Free energy of the hard-core lattice gas on the square lattice

The infinite square lattice has a site at each integer (x,y). Bonds join sites that differ by (1,0) or (0,1). Each site holds n = 0 or 1 particles. The Boltzmann weight has a factor (1 − nᵢnⱼ) for each bond and (1/2)^nᵢ for each site. Z sums these weights on a box of N sites with free boundaries. Bound p = lim (ln Z)/N, which is −βf per site.

Bounds are rounded outwards (lower ones down, upper ones up). Gaps and percentages come from the printed numbers.

Label sublattices by x + y mod 2, and give the states 0, 1 independent probabilities (1, 0) on sublattice 0; (2/3, 1/3) on sublattice 1, which breaks no exclusion. By Gibbs–Bogoliubov, p is at least any state's entropy plus its mean log weight, here 0.3183 + (1/6) ln(1/2), so p ≥ 0.2027.

Order the sites by y, then x, and write the weight as a product of one factor W per site, which depends on that site and on a few earlier ones, its shield. Summing over the last site turns its W into a number R(shield), and so on backwards, so each site multiplies Z by between min R and max R. Moving a positive factor from some sites in one W to their translates in another leaves p unchanged, and can make R more even. Site 0 is the origin, and its shield is the first k of 1, 2, … = (−1,0), (0,−1), (1,−1), (2,−1), (3,−1), (−2,0), (4,−1), (−3,0), (5,−1), (−4,0), (6,−1), (−5,0), (7,−1), (−6,0). States that break an exclusion within the shield cannot occur, and are left out.

With nothing moved, only the sites that interact with site 0 matter.
W = (1 − n₀n₁)(1 − n₀n₂) · (1/2)^n₀, so R(00) = 1 + 1/2 = 3/2, R(01) = R(10) = R(11) = 1.
Hence 1 ≤ e^p ≤ 3/2, and 0.000 ≤ p ≤ 0.406.

At k = 2, move factors from 1 to 0 and 2 to 0.
W = (1 − n₀n₁)(1 − n₀n₂) · (1/2)^n₀ · (6/7)^(2n₀ − n₁ − n₂), so R(00) = 1 + 18/49 = 67/49, R(01) = R(10) = 7/6, R(11) = 49/36.
Hence 7/6 ≤ e^p ≤ 67/49, and 0.154 ≤ p ≤ 0.313.

At k = 3, move factors from 1 to 0; 2 to 0; 3 to 0 and 1,2 to 0,3.
With the exclusion already obeyed on 2–3, W = (1 − n₀n₁)(1 − n₀n₂) · (1/2)^n₀ · (38/51)^(n₀ − n₁) · (27/35)^(n₀ − n₀n₃ + n₁n₂ − n₂) · (31/30)^(n₀ − n₃), so R(000) = 1 + 0.297 = 1.297, R(001) = 0.9677 + 0.3725 ≈ 1.340, R(010) = 1.296, R(100) = R(110) = 1.342, R(101) = 1.299.
Hence, rounding outwards, 1.296 ≤ e^p ≤ 1.343, and 0.259 ≤ p ≤ 0.295.

At k = 4, move factors from 1 to 0; 2 to 0; 3 to 0; 1,2 to 0,3 and 1,3 to 0,4.
With the exclusion already obeyed on 2–3 and 3–4, W = (1 − n₀n₁)(1 − n₀n₂) · (1/2)^n₀ · (35/46)^(n₀ − n₁) · (27/35)^(n₀ − n₀n₃ + n₁n₂ − n₂) · (15/14)^(n₀ − n₃) · (35/37)^(n₀n₄ − n₁n₃), so R(0000) = 1 + 0.314 = 1.314, R(0001) = 1 + 0.297 = 1.297, R(0010) = 0.9333 + 0.3804 ≈ 1.314, R(0100) = R(0101) = 1.296, R(1010) = 1.297, and otherwise R = 1.314.
Hence, rounding outwards, 1.296 ≤ e^p ≤ 1.315, and 0.259 ≤ p ≤ 0.274.

Next, arbitrary moved factors are optimized for each side separately, the lower one by a local search. The upper bound is then the Markov entropy decomposition, which replaces the entropy per site by that of a site given its shield. Gaps are relative to Δ ≈ 0.270, the midpoint of the best bounds.
k | shield states | p ≥ | p ≤ | gap/Δ | time
2 | 4 | 0.260 | 0.312 | 19% | 0.07 s
3 | 6 | 0.260 | 0.272 | 4.4% | 0.07 s
4 | 10 | 0.2687 | 0.2716 | 1.1% | 0.07 s
5 | 16 | 0.2687 | 0.2716 | 1.1% | 0.07 s
6 | 24 | 0.26925 | 0.26988 | 0.23% | 0.09 s
8 | 65 | 0.26962 | 0.26978 | 0.059% | 0.1 s
10 | 168 | 0.269651 | 0.269686 | 0.013% | 0.1 s
12 | 442 | 0.2696722 | 0.2696805 | 0.0031% | 0.3 s
14 | 1,155 | 0.2696733 | 0.2696755 | 0.00081% | 1 s

Adding (−2,0) at k = 6 divides the gap by 4.6, while adding (3,−1) at k = 5 doesn't change it to the digits shown. The Bethe approximation, 0.2679, lies 0.66% of Δ below the best lower bound. At k = 12, the upper bound is 0.406 with nothing moved, 0.3120 with one-site factors, 0.269966 with pairs, 0.2696866 with triples and 0.2696805 with four-site factors, as with all factors.

The local distribution that attains the k = 14 upper bound has, uncertified, ⟨nᵢ⟩ = 0.172, against 0.167 in the product state. With the weight (1/2)^(nᵢ) changed to w^(nᵢ), w = 100/201 gives p ≤ 0.2688193 and w = 201/400 gives p ≤ 0.2705336. As p is convex in ln w, with slope ⟨nᵢ⟩, chords to p ≥ 0.2696733 prove 0.1712 ≤ ⟨nᵢ⟩ ≤ 0.1725, averaged over sites. For the entropy s = p − ⟨nᵢ⟩ ln(1/2) that means 0.38834 ≤ s ≤ 0.38925, out of ln 2 = 0.693.